Consistent marginals for the spin-(5/2, 1, ½) Heisenberg diamond chain

Each cell n ∈ ℤ has spins aₙ, bₙ and cₙ of lengths 5/2, 1 and ½ (ħ = 1), and

H = Σₙ [aₙ·bₙ + aₙ·cₙ + bₙ·aₙ₊₁ + cₙ·aₙ₊₁ + bₙ·cₙ].

Bound the ground-state energy per cell, e, by requiring a cluster's density matrix to look translation invariant.

Gaps and percentages come from the printed, rounded numbers.

On the consecutive sites c₁, a₂, b₂, c₂, a₃ (written c₁…a₃), sharing each term equally among its copies gives

K = a₂·b₂ + a₂·c₂ + b₂·a₃ + (1/2) (c₁·a₂ + c₂·a₃) + b₂·c₂,

whose translates add up to H. The lowest sectors of K begin at −7.208 for total spin 2 (12 multiplets), −8.6034 for 3 (12) and −7.251 for 4 (11). So e ≥ −8.604 (bounds are verified and rounded outwards). Averaged over translations, the true state has the same reduced density matrix (marginal) on c₁a₂ and c₂a₃, and minimizing ⟨K⟩ under that condition raises the bound to −8.5. To see what matters, each row below requires one more operator to have the same mean on all its copies in the cluster. Each was picked for its gain and simplicity, from up to 13 tried at that step.

operator | copies' means in the previous optimal density matrix | e ≥ | part of the full gain so far
cₙ·aₙ₊₁ | −1.69, −1.30 | −8.5 | 100%

The multipliers of these conditions add terms that cancel between translates. Rounded, they give the certificate

K′ = a₂·b₂ + a₂·c₂ + b₂·a₃ + c₂·a₃ + b₂·c₂.

The cluster also holds c₁, which this operator leaves free but the sectors count. The lowest sectors of K′ begin at −7 for total spin 2, −8.5 for 3 and −8.5 for 4. So e ≥ −8.5.

Matrix-product states of bond dimension χ give e ≤ −7.943 (χ = 2), −8.248 (χ = 4), −8.298 (χ = 8) and −8.299 (χ = 16 to 32). The best product state found has −7.000, so the correlation energy is about 1.299. The table's three lower bounds impose no condition, equal means for the terms of H, and equal marginals. The gap from the third to −8.299 is given relative to the correlation energy.

best cluster tried of each length | states | no condition | terms of H | marginals | gap | time
a₁…a₂ | 216 | −8.5 | −8.5 | −8.5 | 15% | 0.6 s
c₁…a₃ | 432 | −8.604 | −8.5 | −8.5 | 15% | 0.4 s
a₁…c₂ | 1296 | −8.711 | −8.50001 | −8.50001 | 15% | 0.6 s
a₁…a₃ | 7776 | −8.406 | −8.394 | −8.394 | 7.3% | 2 s
b₁…c₃ | 7776 | −8.964 | −8.50001 | −8.50001 | 15% | 2 s

Hence −8.394 ≤ e ≤ −8.299. The lower bound comes from the marginals on a₁…a₃, by a separate certificate that is not printed. On b₁…c₃, operators outside H add nothing to the digits of −8.50001.

uncertified mean | optimum on 5 spins | on 8 | trial state
aₙ·bₙ | −3.000 | −3.000 | −2.933
aₙ·cₙ | −1.500 | −1.500 | −1.467
bₙ·aₙ₊₁ | −3.000 | −3.000 | −2.933
cₙ·aₙ₊₁ | −1.500 | −1.500 | −1.467
bₙ·cₙ | 0.500 | 0.500 | 0.500